Bose–Hubbard model on the comb at filling 1

Each site of the infinite comb (a backbone of A sites, each with one B site hanging from it) holds any number of bosons, n = b†b. An A site (1/2 of all) has 2 backbone bonds and 1 tooth bond, and a B site has 1 tooth bond.
H = −Σ_backbone K_ij − Σ_tooth K_ij + Σ u_i, with K_ij = b_i†b_j + h.c. and u = 4n(n − 1).
Bound e, the lowest energy per site at mean density ⟨n⟩ = 1.

Bounds and percentage ranges are rounded outwards (lower ends down, upper ends up). Gaps and other percentages come from the printed numbers.

Anderson's bound writes H as a sum of overlapping cluster Hamiltonians h, each at least its lowest level. A chemical potential handles the density: replacing u by v = u − 4n shifts e by −4. Each h conserves N = Σ n, so small N can be diagonalized (levels at or near the minimum are rounded down, to certified floors). For the tail of large N, h is bounded by a sum of one-site floors, since ±K_ij ≤ n_i + n_j.
A backbone bond has h = −K₁₂ + (1/3)(v₁ + v₂). On |1, 1⟩, |2, 0⟩ (symmetrized) it is [−8/3, −2; −2, 0]. For N = 0…4 the lowest levels are 0, −2.333, −3.7371, −3.722, −2.479. For whole n the floor is (4/3)n² − (11/3)n ≥ 3n − 8 on each end, so h ≥ 3N − 16, which is at least −1 from N = 5 on.
A tooth bond, from A to B, has h = −K₁₂ + (1/3)v₁ + v₂. On |0, 2⟩, |1, 1⟩, |2, 0⟩ it is [0, −√2, 0; −√2, −16/3, −√2; 0, −√2, 0]. For N = 0…3 the lowest levels are 0, −4.333, −6.0001, −5.359. For whole n the floor is (4/3)n² − (11/3)n ≥ 3n − 8 on A and 4n² − 9n ≥ 3n − 8 on B, so h ≥ 3N − 16, which is at least −4 from N = 4 on.
So e ≥ 4 + 1/2 × (−3.7371) + 1/2 × (−6.0001) ≥ −0.869.

For the star of bonds around an A site, let h be 0.81u − 2.52n at the centre, plus the mean of 0.19u − 0.68n − K over its 2 backbone neighbours, plus u − 3.2n − K for its tooth neighbour. For N = 0…9 the lowest levels are 0, −3.965, −6.453, −7.147, −7.585, −7.5899, −7.275, −6.585, −5.556, −4.174. For whole n the floor is 3.24n² − 7.76n ≥ 2n − 6.56 on the centre, 0.38n² − 1.22n ≥ 2n − 6.8 on each of 2 tips and 4n² − 8.2n ≥ 2n − 6.2 on one tip, so h ≥ 2N − 26.36, which is at least −6.36 from N = 10 on. The stars add up to H with u replaced by u − 3.2n, so e ≥ 3.2 + 1/2 × (−7.5899) ≥ −0.595.

Trial states bound e from above. The best Gutzwiller product of one-site states that was found has probabilities P(0), P(1), … ≈ 0.130, 0.726, 0.139, 0.005, <0.001, … with |⟨b⟩| = 0.80 on A, and 0.057, 0.905, 0.038, <0.001, … with |⟨b⟩| = 0.49 on B. From its unrounded amplitudes, on-site energy 0.766 and hopping −1.037 give e ≤ −0.271. Products of clusters of 2 sites, holding all the tooth bonds, give −0.365. A pair gas starts from n = 1 everywhere, with energy 0. Exciting a bond to (|2, 0⟩ + |0, 2⟩)/√2 costs Δ = 8, with matrix element τ = 2 on backbone and tooth bonds. Let ψ be the square root of a distribution that excites disjoint bonds with weight y² each, y = 0.2 and 0.22. As ψ ≥ 0 and no off-diagonal element of H is positive, other hops can be dropped, and a bond that is excited with probability w adds at most w(Δ − 2τ/y). The monomer–dimer recursion gives w ≥ 0.03284 and 0.04313. With 1/2 and 1/2 bonds per site that adds at most −0.416, so e ≤ −0.416. Matrix-product states of bond dimension 2, 4, 8 and 12 give −0.408, −0.501, −0.504 and −0.504.

In the table, a cluster's bonds first have equal weights within a class, each with its share of its ends. Then each u, n and bond gets its own weight. The chemical potential is optimized for every entry. Sectors up to the listed N (lower for a row's smaller clusters) are certified one by one, on symmetric states, which hold the lowest level by Perron–Frobenius. A double star is a bond and every bond that touches it. Gaps from the reweighted bounds to −0.504 are relative to T = 1.02, the size of the hopping energy in the matrix-product state.
clusters | sites | N ≤ | states in the largest sector | e ≥ (equal) | e ≥ (reweighted) | gap | seconds
bonds | 2, 2 | 24 | 25 | −0.869 | −0.829 | 32% | 0.3
stars | 4 | 10 | 161 | −0.608 | −0.593 | 8.7% | 0.2
sections 2 sites long | 4 | 10 | 146 | −0.677 | −0.677 | 17% | 0.08
sections 3 sites long | 6 | 15 | 7872 | −0.592 | −0.572 | 6.7% | 2
double stars | 6, 4 | 15 | 7752 | −0.588 | −0.546 | 4.1% | 2

Once averaged over the lattice's symmetries, a state has the same ⟨n⟩, ⟨u⟩ and ⟨K⟩ throughout each class, and reweighting exploits that. The optimum of the equally weighted double stars has these uncertified averages (leaving out a cluster whose bonds' best weights are nearly 0, where any missing share lies):
part | averages | its best share of the class's u or K
α: 2 A sites of degree 3 | ⟨n⟩ = 1.02, ⟨u⟩ = 0.89 | 0.92
β: 2 A sites of degree 1 | ⟨n⟩ = 1.00, ⟨u⟩ = 0.50 | 0.07
γ: 2 B sites of degree 1 | ⟨n⟩ = 0.99, ⟨u⟩ = 0.28 | 1.00
1 backbone bond α–α | ⟨K⟩ = 1.00 | 0.53
2 backbone bonds α–β | ⟨K⟩ = 1.25 | 0.46
2 tooth bonds α–γ | ⟨K⟩ = 1.07 | 0.99
After reweighting, ⟨u⟩ = 0.89 on A sites, ⟨u⟩ = 0.27 on B sites, ⟨K⟩ = 1.23 on backbone bonds and ⟨K⟩ = 1.02 on tooth bonds. Leaving the weights of n, of u or of the bonds unoptimized gives −0.567, −0.580 or −0.574. With all weights free, also making equivalent sites agree on every P(n) up to n = 4 gives −0.545. Thus −0.545 ≤ e ≤ −0.504, and the Gutzwiller bound is too high by 22% to 27% of T.

With the hopping scaled by s, using reweighted double stars:
s | e ≥ | Gutzwiller e ≤ | its largest |⟨b⟩|
1/4 | −0.032 (limited by the tail) | 0.000 | 0
1/2 | −0.130 (limited by the tail) | 0.000 | 0
3/4 | −0.301 | −0.060 | 0.63
5/4 | −0.858 | −0.565 | 0.88
3/2 | −1.222 | −0.914 | 0.93
2 | −2.059 | −1.722 | 0.99
As e is concave in s, the true hopping energy at s = 1 is at least (−0.858 + 0.504)/0.25 = −1.416 and at most (−0.504 + 0.301)/0.25 = −0.812.